Temple's bound for He₂H₆⁹⁺ as a piece of the face-centred cubic lattice

Nuclei 1–8, of charges 1, 1, 2, 1, 1, 1, 2, 1, are fixed at (0,1,0), (1,0,2), (1,1,1), (2,0,1), (2,1,2), (3,0,2), (3,1,1) and (4,2,1), in units of 1.2/√2. An electron in ℝ³, at distances r₁, …, r₈ from them, has H = −½Δ − 1/r₁ − 1/r₂ − 2/r₃ − 1/r₄ − 1/r₅ − 1/r₆ − 2/r₇ − 1/r₈ in atomic units. We enclose its ground energy E from a trial function's mean ⟨H⟩ and variance σ².

Bounds are rounded outwards (lower ones down, upper ones up), and gaps come from the printed numbers. Each basis's ⟨H⟩ and Eckart's numerator are rounded up, and ρ and Eckart's denominator down.

The point group C₂ makes the sites within {1,8}, {2,6}, {3,7} and {4,5} equivalent. The distances, which the sums use unrounded, are
site | to 1 | to 2 | to 3 | to 4 | to 5 | to 6 | to 7 | to 8 | others' charge/distance, summed | ⟨H⟩ in its 1s orbital
1 | 0 | 2.08 | 1.2 | 2.08 | 2.4 | 3.17 | 2.68 | 3.6 | 4.38 | −4.48
2 | 2.08 | 0 | 1.2 | 1.2 | 1.2 | 1.70 | 2.08 | 3.17 | 5.68 | −5.39
3 | 1.2 | 1.2 | 0 | 1.2 | 1.2 | 2.08 | 1.70 | 2.68 | 5.37 | −7.27
4 | 2.08 | 1.2 | 1.2 | 0 | 1.2 | 1.2 | 1.2 | 2.4 | 6.73 | −6.03

The ground state has no node, so the group leaves it unchanged, and all trial functions below are invariant too. If ρ is at most the next level of that symmetry, then ⟨(H−E)(H−ρ)⟩ ≥ 0, so E ≥ ⟨H⟩ − σ²/(ρ − ⟨H⟩) once ⟨H⟩ < ρ. Birman–Schwinger with N Sturmian shells on each of the 8 sites and a bounded tail certifies these floors under the first three such levels:
N | lowest | second | third | time
2 | −11.1 | −8.71 | −8.09 | 20 ms
4 | −8.29 | −6.35 | −5.26 | 30 ms
6 | −8.06 | −6.00 | −4.97 | 0.1 s
8 | −8.03 | −5.94 | −4.93 | 0.6 s
9 | −8.014 | −5.926 | −4.917 | 1.5 s
So take ρ = −5.93.

As a first trial function u, add up
−e^(−0.4rᵢ²) + e^(−3rᵢ²) for i = 1,8;
2e^(−3rᵢ²) for i = 2,6;
e^(−0.4rᵢ²) + 10e^(−3rᵢ²) for i = 3,7;
e^(−0.4rᵢ²) + 6e^(−3rᵢ²) for i = 4,5.
With T = −½Δ and V = T − H, normalized u has ⟨T⟩ = 1.68, ⟨V⟩ = 9.32, ‖Tu‖² = 9.28, 2⟨Tu,Vu⟩ = 41.98 and ⟨V²⟩ = 97.08. So ⟨H⟩ is in [−7.65, −7.64] and σ² = ‖Hu‖² − ⟨H⟩² ≈ 9.28 − 41.98 + 97.08 − 58.39, from unrounded integrals, is at most 6.00, which gives E ≥ −7.65 − 6.00/1.71 ≥ −11.2.

Now give each site Gaussians with exponents 0.08×2.5ʲ, j = 0–31 for s, 1–10 for p, 1–6 for d and 2–4 for f, and keep their combinations of that symmetry; the interval integrals take 21 s. Temple uses the Ritz vector, and Lehmann's bound is Temple's maximized over the basis, which grows in j or in angular momentum, whichever gives the smaller σ². The split is the percentage of σ² within 0.06 of a site, from 0.06 to 0.6, and beyond 0.6 (uncertified).
basis | size | ⟨H⟩ | σ² ≤ | split | Temple | Lehmann | its gap/(−E)
s, j≤3 | 16 | −7.753 | 4.06 | 32/52/16 | −9.99 | −9.45 | 21%
s, j≤6 | 28 | −7.904 | 3.02 | 70/19/11 | −9.44 | −8.90 | 12%
s, j≤10 | 44 | −7.910 | 1.07 | 47/22/31 | −8.46 | −8.38 | 5.9%
sp, j≤10 | 164 | −7.994 | 0.501 | 92/4/4 | −8.24 | −8.13 | 1.7%
sp, j≤15 | 184 | −7.9941 | 0.0845 | 60/20/20 | −8.036 | −8.027 | 0.41%
sp, j≤20 | 204 | −7.9941 | 0.0399 | 15/42/43 | −8.014 | −8.010 | 0.20%
spd, j≤20 | 324 | −7.99633 | 0.00620 | 81/9/10 | −7.9994 | −7.9991 | 0.035%
spd, j≤25 | 344 | −7.996331 | 0.00176 | 34/31/35 | −7.99719 | −7.99703 | 0.0087%
spdf, j≤25 | 428 | −7.996371 | 0.000591 | 88/7/5 | −7.99666 | −7.99665 | 0.0035%
spdf, j≤31 | 452 | −7.9963712 | 0.000117 | 39/37/24 | −7.996428 | −7.996420 | 0.00061%
In the last row Temple's bound is 0.000117/2.07 ≈ 5.7×10⁻⁵ under ⟨H⟩, and beats the Sturmian floor −8.014.

Raising the top exponent from 763 to 74506 divides σ² by 5.9 and lifts Temple's bound by 0.20, while the unrounded ⟨H⟩ moves by 2×10⁻⁵. A missing cusp costs variance in proportion to (charge × ψ)² at the site. The best ψ has |ψ| = 0.056 at {1,8}, |ψ| = 0.23 at {2,6}, |ψ| = 0.93 at {3,7} and |ψ| = 0.50 at {4,5}, which, counting every site, predicts shares of <1%, 1%, 92% and 7%; within 0.06 of the sites, the row sp, j≤10 has <1%, 1%, 92% and 7%. In the row sp, j≤10, Lehmann's vector cuts Temple's error, measured from −7.9963712, 1.8-fold although only 69% of it is the wanted state; 31% is the last row's second Ritz state, at −5.90.

Leaving out some of the 452 functions moves the two unrounded bounds as follows:
left out | ⟨H⟩ rises by | Lehmann falls by
j>10 | 2.3×10⁻⁵ | 0.10
exponents up to 0.2 | 1.1×10⁻⁷ | 7.3×10⁻⁷
p | 0.0016 | 0.018
d | 0.00061 | 0.0043
f | 4.0×10⁻⁵ | 0.00038
those on {1,8} | 0.00017 | 0.0014
those on {2,6} | 0.0021 | 0.0069
those on {3,7} | 0.10 | 0.10
those on {4,5} | 0.0098 | 0.031

The second level's floor from N = 2, −8.71, is under E itself and can't serve as ρ. With ρ = −6.35 from N = 4, Temple's last gap would be 7.1×10⁻⁵ in place of 5.7×10⁻⁵. Ignoring symmetry, ρ couldn't exceed the first excited level, about −6.97 (uncertified), which would widen the gap at least 2.0-fold. Lehmann's method with two levels under ρ = −4.92 gives E ≥ −7.996404. Its floor for the second level of this symmetry, with the second Ritz value, puts that level in [−5.90431, −5.90411], which is [2.09206, 2.09230] above E. By Eckart's inequality, at most (⟨H⟩ − E)/(ρ − E) ≤ 3.3×10⁻⁵/2.06 ≤ 1.7×10⁻⁵ of the last Ritz vector's squared norm lies outside the true state. Altogether −7.996404 ≤ E ≤ −7.9963712.